Three charges in a plane: a lower bound from the local energy, built term by term

Particles 1, 2 and 3 move in the xy plane with masses 1, 1 and 1 and charges −1, −1 and 2, and their centre of mass is at rest. The distances of 1 and 2 from 3 are a and b, and from each other u. Throughout, ∇² stands for Σ∇ᵢ²/mᵢ and ∇f·∇g for Σ∇ᵢf·∇ᵢg/mᵢ, summed over the moving particles. E is the ground-state energy. In units with ħ = 1, in which the Coulomb energy of unit charges at unit distance is 1,
  H = −∇²/2 + V, with V = −2/a − 2/b + 1/u.
A large variational calculation gives E ≈ −6.03362 (computed), and the continuum starts at −4. The task is to prove a lower bound without a basis set.

The configurations are |a − b| ≤ u ≤ a + b. The cosines of the triangle's angles at 1, 2 and 3 are c₁ = (a² + u² − b²)/(2au), c₂ = (b² + u² − a²)/(2bu) and c = (a² + b² − u²)/(2ab). The lowest state is unique and has no nodes, so it is a function of a, b and u that is symmetric in a and b. With Δ = ∇²,
  |∇a|² = 2, |∇b|² = 2, |∇u|² = 2, ∇a·∇b = c, ∇a·∇u = c₁, ∇b·∇u = c₂, Δa = 2/a, Δb = 2/b, Δu = 2/u.

The local energy of φ = exp(−S) is
  W = Hφ/φ = V + ΔS/2 − |∇S|²/2.
For any state ψ of this form, integration by parts gives ⟨ψ|H − W|ψ⟩ = ∫|∇ψ − ψ∇φ/φ|²/2 ≥ 0, so E ≥ inf W (Barta's inequality). Here S must be finite inside the region. It may have cusps, but no kink across a surface, which would add a delta function to W. W is concave in the coefficients of S, so optimizing them is a convex problem with one constraint for each configuration, and only a few constraints are active. Adding a multiple of f to S changes W at the rate Δf/2 − ∇S·∇f. It can raise the best bound by at most its coefficient times the sum of these rates, weighted by the active constraints' Lagrange multipliers. Limits are for ε → 0⁺. Where W diverges, the constraint is that its leading coefficient is not negative, and the rates are those of that coefficient. The rates use the printed coefficients. Multipliers and optimized values are only computed. The multipliers add up to 1, apart from those where W diverges, and negligible ones are left out. “Proved” means that W ≥ the bound, with its denominators cleared, was verified rigorously for all configurations by Bernstein subdivision. Proved bounds are rounded down, and the gaps and their percentages come from the bounds and E as printed.

Start with S = α(a + b) + βu, for which
  W = (α − 2)/a + (α − 2)/b + (β + 1)/u − 2α² − β² − α²c − αβc₁ − αβc₂.
With β = 0 and α = 2, E ≥ −12 is proved, which leaves a gap of 6.0 to the computed E.
At the optimum, the active constraints are:
  (1) a = 1/ε + 0.5, b = 0.5, u = 1/ε (particle 1 far away, in line on the same side of 3): W → −3α² − β² + 2α − 4, multiplier 1
  (2) a = 0.5 + ε, b = ε, u = 0.5 (particle 2 at 3, in line on the same side of 3): εW → α − 2, multiplier 10
Constraint (1) lies on a = 1/ε + b, u = 1/ε, where
  W → (α − 2)/b − (1.5α + 0.5β)² − 3(α − β)²/4.

Each new term comes from a scan of simple ones, with constants sized from the variational wave function. Every candidate in turn is added, with all the coefficients roughly optimized, and one is picked by how much of the gap it closes, with a penalty for a long Δf. The other candidates shown are sampled afterwards, favouring those that gain, but leaving out any that beat it or nearly tie. Pairs of the candidates shown are tried too, though some may be skipped. A pair is kept only if it looks clearly better than those tried that include the term picked and have no tiny coefficient. The search also tries dropping a term that it added earlier, or changing any constant in it. These tries are reported only when they are adopted.

Round 1. About 120 candidates are tried for a term γf, including these:
  f = u²/(a + b), Δf = 8/(a + b) − 2u²/(a(a + b)²) − 2u²/(b(a + b)²) − 4u(c₁ + c₂)/(a + b)² + 4u²(2 + c)/(a + b)³.
  f = au/(a + u) + bu/(b + u).
  f = b²/(a + u) + a²/(b + u), Δf = 8/(a + u) − 2b²/(a(a + u)²) − 2b²/(u(a + u)²) − 4b(c + c₂)/(a + u)² + 4b²(2 + c₁)/(a + u)³ + 8/(b + u) − 2a²/(b(b + u)²) − 2a²/(u(b + u)²) − 4a(c + c₁)/(b + u)² + 4a²(2 + c₂)/(b + u)³.
  f = au/(a + b + u) + bu/(a + b + u), Δf = 2(a³b − a³u + 2a²b² − a²bu + a²u² + ab³ − ab²u − b³u + b²u² + u⁴)/(abu(a + b + u)²).
  f = a²/(2 + a) + b²/(2 + b), Δf = 8/(2 + a) − 10a/(2 + a)² + 4a²/(2 + a)³ + 8/(2 + b) − 10b/(2 + b)² + 4b²/(2 + b)³.
The rates are left out, because not all their weighted sums are reliable.
With all the coefficients optimized again:
  f | best γ | bound
  u²/(a + b) | no gain (meaning under about 1% of what is left to gain)
  au/(a + u) + bu/(b + u) | 0.48 | −10.6
  b²/(a + u) + a²/(b + u) | −0.20 | −10.0
  au/(a + b + u) + bu/(a + b + u) | no gain
  a²/(2 + a) + b²/(2 + b) | −1.7 | −8.9
Keep a²/(2 + a) + b²/(2 + b), so that S = α(a + b) + βu + γ(a²/(2 + a) + b²/(2 + b)).
With γ = −1.8, β = 0.8 and α = 2.2, E ≥ −8.9 is proved, which leaves a gap of 2.9.
At the optimum, the active constraint is:
  (1) a = 0.7, b = 0.123, u = 0.61 (39° apart as seen from 3): multiplier 1

Round 2. About 120 candidates are tried for a term δf, including these:
  f = u²/(a + b).
  f = ln(1 + (a − b)²), Δf = 4(a − b)/(a(1 + (a − b)²)) − 4(a − b)/(b(1 + (a − b)²)) + 4(2 − c)/(1 + (a − b)²) + 8(a − b)²(c − 2)/(1 + (a − b)²)².
  f = abu/(2 + a + b + u)².
  f = ln(1 + a² + b²), Δf = 4(4 + a² + b² + u²)/(1 + a² + b²)².
  f = ln(0.3 + a² + b²), Δf = 80(6 + 5a² + 5b² + 5u²)/(3 + 10a² + 10b²)².
  f = ab/(5 + a + b + u), Δf = 2a/(b(5 + a + b + u)) + 2b/(a(5 + a + b + u)) + 2c/(5 + a + b + u) − 2a(3 + c + c₂)/(5 + a + b + u)² − 2ab/(u(5 + a + b + u)²) − 2b(3 + c + c₁)/(5 + a + b + u)² + 4ab(3 + c + c₁ + c₂)/(5 + a + b + u)³.
  f = (a − u)²/(2 + a + u)³ + (b − u)²/(2 + b + u)³.
With all the coefficients optimized again:
  f | rate at (1) | best δ | bound
  u²/(a + b) | 5.7 | 0.29 | −7.72
  ln(1 + (a − b)²) | −5.4 | −0.19 | −8.11
  abu/(2 + a + b + u)² | 0.059 | 4.9 | −8.60
  ln(1 + a² + b²) | −1.2 | −0.39 | −8.49
  ln(0.3 + a² + b²) | −3.9 | −0.20 | −8.25
  ab/(5 + a + b + u) | 0.40 | 2.6 | −8.17
  (a − u)²/(2 + a + u)³ + (b − u)²/(2 + b + u)³ | 0.11 | 5.3 | −8.45
Keep u²/(a + b), so that S = α(a + b) + βu + γ(a²/(2 + a) + b²/(2 + b)) + δu²/(a + b).
With δ = 0.3, γ = −1.7, β = 0.1 and α = 2.35, E ≥ −7.73 is proved, which leaves a gap of 1.7.
At the optimum, the active constraints are:
  (1) a = 0.76, b = 0.21, u = 0.55 (in line on the same side of 3): multiplier 0.72
  (2) a = 1/ε + 0.07, b = 0.07, u = 1/ε + 0.14 (particle 1 far away, in line on opposite sides of 3): multiplier 0.28
Constraint (2) lies on a = 1/ε + 0.5ℓ, b = 0.5ℓ, u = 1/ε + ℓ for some ℓ, where
  W → 2(α − δ − 2)/ℓ + 4γ/(2 + 0.5ℓ) − 5γℓ/(2(2 + 0.5ℓ)²) + γℓ²/(2(2 + 0.5ℓ)³) − (α/2 + β/2 + γ + δ/2 − γℓ/(2(2 + 0.5ℓ)) + γℓ²/(8(2 + 0.5ℓ)²))² − 3(α + β + δ + γℓ/(2 + 0.5ℓ) − 0.25γℓ²/(2 + 0.5ℓ)²)²/4.

Round 3. About 120 candidates are tried for a term ηf, including these:
  f = ln(3 + a + b), Δf = 2/(a(3 + a + b)) + 2/(b(3 + a + b)) − 2(2 + c)/(3 + a + b)².
  f = au/(a + b + u) + bu/(a + b + u).
  f = ab/(3 + a + b), Δf = 2a/(b(3 + a + b)) + 2b/(a(3 + a + b)) + 2c/(3 + a + b) − 2a(3 + c)/(3 + a + b)² − 2b(3 + c)/(3 + a + b)² + 4ab(2 + c)/(3 + a + b)³.
  f = u²/(0.5 + a + b)², Δf = 8/(0.5 + a + b)² − 4u²/(a(0.5 + a + b)³) − 4u²/(b(0.5 + a + b)³) − 8u(c₁ + c₂)/(0.5 + a + b)³ + 12u²(2 + c)/(0.5 + a + b)⁴.
  f = (a − b)²/(3 + a + b), Δf = 4(a − b)/(a(3 + a + b)) − 4(a − b)/(b(3 + a + b)) + 4(2 − c)/(3 + a + b) − 2(a − b)²/(a(3 + a + b)²) − 2(a − b)²/(b(3 + a + b)²) + 4(2 + c)(a − b)²/(3 + a + b)³.
With all the coefficients optimized again:
  f | rates at (1), (2) | weighted sum | best η | bound
  ln(3 + a + b) | −1.2, 0 | −0.86 | −1.7 | −7.59
  au/(a + b + u) + bu/(a + b + u) | −1.0, 1.7 | −0.24 | −2.3 | −7.23
  ab/(3 + a + b) | −0.11, 10 | 2.7 | 0.51 | −7.59
  u²/(0.5 + a + b)² | 3.6, 0 | 2.6 | no gain
  (a − b)²/(3 + a + b) | −0.45, −30 | −8.7 | −0.23 | −7.57
Keep au/(a + b + u) + bu/(a + b + u), so that S = α(a + b) + βu + γ(a²/(2 + a) + b²/(2 + b)) + δu²/(a + b) + η(au/(a + b + u) + bu/(a + b + u)).
With η = −2.3, δ = −0.07, γ = −1.7, β = 1.3 and α = 2.57, E ≥ −7.27 is proved, which leaves a gap of 1.2.
At the optimum, the active constraints are:
  (1) a = 0.96, b = 0.1, u = 1.04 (141° apart as seen from 3): multiplier 0.39
  (2) a = 0.953, b = 0.175, u = 0.778 (in line on the same side of 3): multiplier 0.36
  (3) a = 0.83, b = 0.26, u = 0.57 (in line on the same side of 3): multiplier 0.25
  (4) a = 1 + ε, b = 1, u = ε (particles 1 and 2 together): εW → β + η + 1, multiplier 0.3

Round 4. About 110 candidates are tried for a term ζf, including these:
  f = (a − b)²/(0.3 + u)², Δf = 4(a − b)/(a(0.3 + u)²) − 4(a − b)/(b(0.3 + u)²) + 4(2 − c)/(0.3 + u)² − 4(a − b)²/(u(0.3 + u)³) + 8(a − b)(c₂ − c₁)/(0.3 + u)³ + 12(a − b)²/(0.3 + u)⁴.
  f = a²/(2 + a + b + u) + b²/(2 + a + b + u).
  f = (a − b)²/(3 + a + b).
  f = (a − b)²/(1 + u)², Δf = 4(a − b)/(a(1 + u)²) − 4(a − b)/(b(1 + u)²) + 4(2 − c)/(1 + u)² − 4(a − b)²/(u(1 + u)³) + 8(a − b)(c₂ − c₁)/(1 + u)³ + 12(a − b)²/(1 + u)⁴.
With all the coefficients optimized again:
  f | rates at (1), (2), (3), (4) | weighted sum | best ζ | bound
  (a − b)²/(0.3 + u)² | −0.64, −8.1, −6.6, 0 | −4.8 | −0.051 | −7.05
  a²/(2 + a + b + u) + b²/(2 + a + b + u) | 0.79, −1.1, −1.1, −0.13 | −0.40 | −1.5 | −6.86
  (a − b)²/(3 + a + b) | −1.8, −1.2, −0.11, 0 | −1.2 | −0.20 | −7.10
  (a − b)²/(1 + u)² | −0.84, −2.7, −1.6, 0 | −1.7 | −0.18 | −7.06
Keep a²/(2 + a + b + u) + b²/(2 + a + b + u), so that S = α(a + b) + βu + γ(a²/(2 + a) + b²/(2 + b)) + δu²/(a + b) + η(au/(a + b + u) + bu/(a + b + u)) + ζ(a²/(2 + a + b + u) + b²/(2 + a + b + u)).
With ζ = −1.5, η = −2.2, δ = −0.1, γ = −0.5, β = 1.2 and α = 2.45, E ≥ −6.87 is proved, which leaves a gap of 0.84.
At the optimum, the active constraints are:
  (1) a = 0.61, b = 0.185, u = 0.66 (97° apart as seen from 3): multiplier 0.56
  (2) a = 0.85, b = 0.32, u = 0.53 (in line on the same side of 3): multiplier 0.39
  (3) a = 1/ε + 0.45, b = 0.45, u = 1/ε + 0.9 (particle 1 far away, in line on opposite sides of 3): multiplier 0.05
  (4) a = ε + ε², b = ε², u = ε (both at 3, in line on the same side of 3): ε²W → α − δ + η/4 − 2, multiplier 2.1
  (5) a = ε + ε², b = ε, u = ε² (both at 3, in line on the same side of 3): ε²W → β + η + 1, multiplier 0.19

Round 5. About 100 candidates are tried for a term κf, including these:
  f = ln(0.2 + a²) + ln(0.2 + b²), Δf = 8/(0.2 + a²) − 8a²/(0.2 + a²)² + 8/(0.2 + b²) − 8b²/(0.2 + b²)².
  f = ln(5 + a² + u²) + ln(5 + b² + u²), Δf = 16/(5 + a² + u²) − 8a²/(5 + a² + u²)² − 8u²/(5 + a² + u²)² − 8auc₁/(5 + a² + u²)² + 16/(5 + b² + u²) − 8b²/(5 + b² + u²)² − 8u²/(5 + b² + u²)² − 8buc₂/(5 + b² + u²)².
  f = ln(0.3 + a² + b²).
  f = ln(0.5 + a²) + ln(0.5 + b²), Δf = 8/(0.5 + a²) − 8a²/(0.5 + a²)² + 8/(0.5 + b²) − 8b²/(0.5 + b²)².
  f = b/(0.5 + a + u) + a/(0.5 + b + u).
  f = u², Δf = 8. It makes ε²W → −4κ² at a = 1/ε + 0.5, b = 0.5, u = 1/ε, so κ = 0.
With all the coefficients optimized again:
  f | rates at (1), (2), (3), (4), (5) | weighted sum | best κ | bound
  ln(0.2 + a²) + ln(0.2 + b²) | 4.9, −10, −5.9, 0, 0 | −1.5 | −0.017 | −6.85
  ln(5 + a² + u²) + ln(5 + b² + u²) | 0.39, 0.71, 0, 0, 0 | 0.50 | 0.50 | −6.69
  ln(0.3 + a² + b²) | 1.2, −6.7, 0, 0, 0 | −1.9 | −0.041 | −6.81
  ln(0.5 + a²) + ln(0.5 + b²) | 2.9, −5.5, −2.2, 0, 0 | −0.63 | −0.052 | −6.84
  b/(0.5 + a + u) + a/(0.5 + b + u) | 0.91, −3.9, 0, 2, 0 | 3.2 | 0.025 | −6.83
Keep ln(5 + a² + u²) + ln(5 + b² + u²), so that S = α(a + b) + βu + γ(a²/(2 + a) + b²/(2 + b)) + δu²/(a + b) + η(au/(a + b + u) + bu/(a + b + u)) + ζ(a²/(2 + a + b + u) + b²/(2 + a + b + u)) + κ(ln(5 + a² + u²) + ln(5 + b² + u²)).
With κ = 0.5, ζ = −1.9, η = −1.7, δ = −0.067, γ = −0.4, β = 0.728 and α = 2.36, E ≥ −6.72 is proved, which leaves a gap of 0.69.
At the optimum, the active constraints are:
  (1) a = 0.76, b = 0.21, u = 0.67 (57° apart as seen from 3): multiplier 0.49
  (2) a = 0.76, b = 0.23, u = 0.53 (in line on the same side of 3): multiplier 0.26
  (3) a = 2.015, b = 0.215, u = 2.23 (in line on opposite sides of 3): multiplier 0.2
  (4) a = 1/ε + 0.6, b = 0.6, u = 1/ε + 1.2 (particle 1 far away, in line on opposite sides of 3): multiplier 0.05
  (5) a = ε + ε², b = ε², u = ε (both at 3, in line on the same side of 3): ε²W → α − δ + η/4 − 2, multiplier 2.2
  (6) a = ε + ε², b = ε, u = ε² (both at 3, in line on the same side of 3): ε²W → β + η + 1, multiplier 0.38

Round 6. About 13 candidates are tried for a term νf, including these:
  f = ab/(2 + a + b + u), Δf = 2a/(b(2 + a + b + u)) + 2b/(a(2 + a + b + u)) + 2c/(2 + a + b + u) − 2a(3 + c + c₂)/(2 + a + b + u)² − 2ab/(u(2 + a + b + u)²) − 2b(3 + c + c₁)/(2 + a + b + u)² + 4ab(3 + c + c₁ + c₂)/(2 + a + b + u)³.
  f = (b − u)²/(2 + a) + (a − u)²/(2 + b).
  f = u². It makes ε²W → −4ν² at a = 1/ε + 0.5, b = 0.5, u = 1/ε, so ν = 0.
  f = ab/(a + b + u), Δf = (a⁴ − 2a³b + 2a³u + 2a²u² − 2ab³ − 2abu² + b⁴ + 2b³u + 2b²u² − u⁴)/(abu(a + b + u)²).
  f = 1/(2 + a + b + u), Δf = −2/(a(2 + a + b + u)²) − 2/(b(2 + a + b + u)²) − 2/(u(2 + a + b + u)²) + 4(3 + c + c₁ + c₂)/(2 + a + b + u)³.
With all the coefficients optimized again:
  f | rates at (1), (2), (3), (4), (5), (6) | weighted sum | best ν | bound
  ab/(2 + a + b + u) | −0.084, −0.26, 0.016, −1.7, 0, 0 | −0.19 | −0.24 | −6.66
  (b − u)²/(2 + a) + (a − u)²/(2 + b) | 2.3, 2.4, −4.6, −3.7, 0, 0 | 0.65 | 0.045 | −6.67
  ab/(a + b + u) | −0.36, −0.77, −0.0045, −1.7, 0.5, −0.25 | 0.54 | 0.30 | −6.53
  1/(2 + a + b + u) | 0.36, 0.38, 0.10, 0, −0.25, −0.25 | −0.35 | −0.67 | −6.57
Keep ab/(a + b + u), so that S = α(a + b) + βu + γ(a²/(2 + a) + b²/(2 + b)) + δu²/(a + b) + η(au/(a + b + u) + bu/(a + b + u)) + ζ(a²/(2 + a + b + u) + b²/(2 + a + b + u)) + κ(ln(5 + a² + u²) + ln(5 + b² + u²)) + νab/(a + b + u).
With ν = 0.3, κ = 0.6, ζ = −1.9, η = −1.5, δ = −0.07, γ = −0.25, β = 0.58 and α = 2.16, E ≥ −6.55 is proved, which leaves a gap of 0.52.

In all, S = 2.16(a + b) + 0.58u − 0.25(a²/(2 + a) + b²/(2 + b)) − 0.07u²/(a + b) − 1.5(au/(a + b + u) + bu/(a + b + u)) − 1.9(a²/(2 + a + b + u) + b²/(2 + a + b + u)) + 0.6(ln(5 + a² + u²) + ln(5 + b² + u²)) + 0.3ab/(a + b + u)
gives E ≥ −6.55. The gap is 8.7% of the first one, and 25% of the binding energy. Optimized, all the terms give −6.53, and leaving out one that was added earlier would give:
  without a²/(2 + a) + b²/(2 + b): −6.74
  without u²/(a + b): −6.60
  without au/(a + b + u) + bu/(a + b + u): −6.79
  without a²/(2 + a + b + u) + b²/(2 + a + b + u): −6.88
  without ln(5 + a² + u²) + ln(5 + b² + u²): −6.80